Shooting with a truncated series for a quadratic-plus-quartic potential in three dimensions

(a) A particle in three dimensions has H = −∇² + V with V = r⁴/5 + r²/2 (ħ²/2m = 1). E₀ is its lowest energy with angular momentum ℓ = 2. Enclose E₀ with a few terms of a Taylor series.
(b) As in (a), with V = r⁴/5 + 9r².

(a) Writing ψ = r²Yf(r), with Y a spherical harmonic, makes f a radial function in 7 dimensions, with ∇²f = f″ + 6f′/r and weight r⁶.

Solve (H − E)Pφ = 0 by a series P = Σcₙrⁿ with c₀ = 1, and cut it off, leaving (H − E)Pφ = Rφ. If P > 0 and R ≥ 0, Barta's inequality gives E₀ ≥ E. If R ≤ 0 up to a first zero of P, then Pφ cut off there is a trial state, and E₀ ≤ E.

With E = 7 and φ = e^(−3r²/4), n(n + 5)cₙ = (3n − 5/2)cₙ₋₂ − (7/4)cₙ₋₄ + (1/5)cₙ₋₆. So c₂ = (7/2)/14 = 1/4 and c₄ = (19/8 − 7/4)/36 = 5/288. Stopping there,
  P = 5r⁴/288 + r²/4 + 1 > 0
  R = r⁸/288 + 113r⁶/5760 + 91r⁴/2880 ≥ 0
so E₀ ≥ 7.

With E = 17/2 and φ = e^(−3r²/4), n(n + 5)cₙ = (3n − 4)cₙ₋₂ − (7/4)cₙ₋₄ + (1/5)cₙ₋₆. So c₂ = 2/14 = 1/7 and c₄ = (8/7 − 7/4)/36 = −17/1008. Stopping there,
  P(5) = 1 + 25/7 − 10625/1008 < 0
  −R = 17r⁸/5040 − 1171r⁶/20160 + 103r⁴/360 = (17/5040)r⁴(r² − 1171/136)² + 13177r⁴/365568 ≥ 0 up to r = 5
so E₀ ≤ 17/2 = 8.5.

So 7.00 ≤ E₀ ≤ 8.50, a gap of 19% of the height above the bottom of the well. Numerically (uncertified) E₀ ≈ 7.721. On the same scale the lower bound misses it by 9.3%, and the upper by 10%.

(b) With E = 85/4 and φ = e^(−7r²/4), n(n + 5)cₙ = (7n − 43/4)cₙ₋₂ − (13/4)cₙ₋₄ + (1/5)cₙ₋₆. So c₂ = (13/4)/14 = 13/56 and c₄ = (897/224 − 13/4)/36 = 169/8064. Stopping there,
  P = 169r⁴/8064 + 13r²/56 + 1 > 0
  R = 169r⁸/40320 − 3497r⁶/161280 + 16201r⁴/161280 = (169/40320)r⁴(r² − 269/104)² + 12457r⁴/172032 ≥ 0
so E₀ ≥ 85/4 = 21.25.

With E = 107/5 and φ = e^(−3r²/2), n(n + 5)cₙ = (6n − 62/5)cₙ₋₂ + (1/5)cₙ₋₆. So c₂ = (−2/5)/14 = −1/35 and c₄ = (−58/175)/36 = −29/3150. Stopping there,
  P(4) = 1 − 16/35 − 3712/1575 < 0
  −R = 29r⁸/15750 + r⁶/175 + 136r⁴/7875 ≥ 0 up to r = 4
so E₀ ≤ 107/5 = 21.4.

So 21.250 ≤ E₀ ≤ 21.400, a gap of 0.70% of the height above the bottom of the well. Numerically (uncertified) E₀ ≈ 21.3385. On the same scale the lower bound misses it by 0.41%, and the upper by 0.29%.